An entropy bound for a polygonal well

(a) A particle in the plane has H = −∇² + N (ħ²/2m = 1), where N = max[|−3x − 2y|, |−3y|, |2x|]. Enclose its lowest energy E₀.
(b) As in (a), with N = max[|−3x − 2y|, |−3y|, |3x|].
(c) As in (a), with N = max[|−3y|, |4x|, |3x + 2y|].

Bounds are rounded outwards (lower ones down, upper ones up). Percentage gaps come from the rounded numbers as printed.

(a) Cut the polygon N ≤ 1 into triangles from the origin, which come in opposite pairs. Half of the polygon's sides are
  −3x − 2y = 1 from (−1/2, 1/4) to (−1/9, −1/3): area 7/72, |∇N|² = 13
  −3y = 1 from (−1/9, −1/3) to (1/2, −1/3): area 11/108, |∇N|² = 9
  2x = 1 from (1/2, −1/3) to (1/2, −1/4): area 1/48, |∇N|² = 4
So its area is A = 2(7/72 + 11/108 + 1/48) = 95/216, and |∇N|² has the mean μ = 2(91/72 + 11/12 + 1/12)/(95/216) = 978/95.

The logarithmic Sobolev inequality and Gibbs's principle give βE₀ ≥ 2 + ln(πβ/Z) for every β > 0, where Z = ∫exp(−βN) = 2A/β². The best β makes the right side 3. The logarithmic Sobolev bound is E₀ ≥ 3(π/(2eA))^(1/3) = 3(108π/(95e))^(1/3) > 3.28.

The state exp(−aN²/2) has the energy μa + √(π/(4a)). The best width of the trial state gives E₀ ≤ 3(πμ/16)^(1/3) = 3(489π/760)^(1/3) < 3.80.

So 3.28 ≤ E₀ ≤ 3.80, a gap of 14% of the upper bound. A grid gives about 3.45 (uncertified).

(b) Half of the polygon's sides are
  −3x − 2y = 1 from (−1/3, 0) to (−1/9, −1/3): area 1/18, |∇N|² = 13
  −3y = 1 from (−1/9, −1/3) to (1/3, −1/3): area 2/27, |∇N|² = 9
  3x = 1 from (1/3, −1/3) to (1/3, 0): area 1/18, |∇N|² = 9
So its area is A = 2(1/18 + 2/27 + 1/18) = 10/27, and |∇N|² has the mean μ = 2(13/18 + 2/3 + 1/2)/(10/27) = 51/5.

The logarithmic Sobolev bound is E₀ ≥ 3(π/(2eA))^(1/3) = 3(27π/(20e))^(1/3) > 3.47.

The best width of the trial state gives E₀ ≤ 3(πμ/16)^(1/3) = 3(51π/80)^(1/3) < 3.79.

So 3.47 ≤ E₀ ≤ 3.79, a gap of 8.4% of the upper bound. A grid gives about 3.58 (uncertified).

(c) Half of the polygon's sides are
  −3y = 1 from (−1/9, −1/3) to (1/4, −1/3): area 13/216, |∇N|² = 9
  4x = 1 from (1/4, −1/3) to (1/4, 1/8): area 11/192, |∇N|² = 16
  3x + 2y = 1 from (1/4, 1/8) to (1/9, 1/3): area 5/144, |∇N|² = 13
So its area is A = 2(13/216 + 11/192 + 5/144) = 263/864, and |∇N|² has the mean μ = 2(13/24 + 11/12 + 65/144)/(263/864) = 3300/263.

The logarithmic Sobolev bound is E₀ ≥ 3(π/(2eA))^(1/3) = 3(432π/(263e))^(1/3) > 3.71.

The best width of the trial state gives E₀ ≤ 3(πμ/16)^(1/3) = 3(825π/1052)^(1/3) < 4.06.

So 3.71 ≤ E₀ ≤ 4.06, a gap of 8.6% of the upper bound. A grid gives about 3.83 (uncertified).